Temple and Schur bounds for Cr₄ as a square with coupled diagonals

All 4 sites are Cr³⁺ (s = 3/2). H = Σ J Sᵢ·Sⱼ over 6 bonds (model values, cm⁻¹):
J = 16 on 1–4
J = 12 on 1–2, 2–3, 3–4
J = 4 on 1–3, 2–4
Bound E(S), the lowest energy of total spin S, and find the ground state's spin.

Bounds are rounded outwards (lower ones down, upper ones up), and the terms of Schur's sum are rounded up. Errors and differences come from the printed numbers.

With S(…) summing spins, H is H₀ = 4 S₁·S₃ + 4 S₂·S₄ + 12 S(1,3)·S(2,4) plus V = 4 S₁·S₄. If S(1,3) and S(2,4) have spins a and b, H₀ has Kambe's levels ε = −4 a(a+1) − 4 b(b+1) + 6 S(S+1) − 30. Also 4 S₁·S₄ ≥ −4×(3/2)×(3/2 + 1) = −15.

By Weyl, a sector's nth level is at least its nth ε − 15; ρ is this bound for n = 2. Its first Kambe state has ⟨H⟩ = η ≥ E, where each bond of V adds J × projection factors × the dot product of the groups it joins. V's squared elements w to other states follow from 6j symbols, and only nonzero ones are listed. Temple gives E ≥ η − Σw/(ρ − η) if η < ρ. The Schur complement gives E ≥ L if L < ρ and Σ w/(ε − 15 − L) ≤ η − L.

S = 0, 4 multiplets: (a, b) = (3, 3) at ε = −126, (2, 2) at −78, (1, 1) at −46, (0, 0) at −30.
  η = −126 + 4×(1/2)×(1/2)×(−12) = −138, and ρ = −93.
  To (2, 2) at −78: w = 4²×63/80 = 12.6
  Temple: E ≥ −138 − 12.6/45 ≥ −138.280.
  Schur: L = −138.279 works, as 12.6/45.279 ≤ 0.2783 ≤ 0.279.

S = 1, 9 multiplets: (a, b) = (3, 3) at ε = −114, (2, 3) at −90, (3, 2) at −90, (2, 2) at −66, …
  η = −114 + 4×(1/2)×(1/2)×(−11) = −125, and ρ = −105.
  To (2, 3) at −90: w = 4²×1/4 = 4
  To (3, 2) at −90: w = 4²×1/4 = 4
  To (2, 2) at −66: w = 4²×7/10 = 11.2
  Temple: E ≥ −125 − 19.2/20 ≥ −125.960.
  Schur: L = −125.639 works, as 4/20.639 + 4/20.639 + 11.2/44.639 ≤ 0.1939 + 0.1939 + 0.251 = 0.6388 ≤ 0.639.

Diagonalization certifies −138.234178 ≤ E(0) ≤ −138.234177. Errors from that upper end, relative to η − E ≈ −138 + 138.234177 = 0.234177, with Schur and Ritz keeping the lowest Kambe states exactly:
  Weyl: ≥ −141 (1181%)
  Temple: ≥ −138.280 (20%)
  1 state: ≥ −138.279 (19%), ≤ −138 (100%)
  2 states: ≥ −138.23448 (0.13%), ≤ −138.2323 (0.80%)
  3 states: ≥ −138.234180 (<0.01%), ≤ −138.234163 (<0.01%)
Second-order perturbation theory, −138 − 12.6/48 ≈ −138.263, is too low by 12% of η − E.

For other spins Weyl gives E(2) ≥ −105 from (3, 3), E(3) ≥ −69 from (3, 3), E(4) ≥ −21 from (3, 3), and no less for the rest. So S = 0 is lowest, by between −125.639 + 138.234177 = 12.595177 and −125 + 138.234178 = 13.234178 cm⁻¹.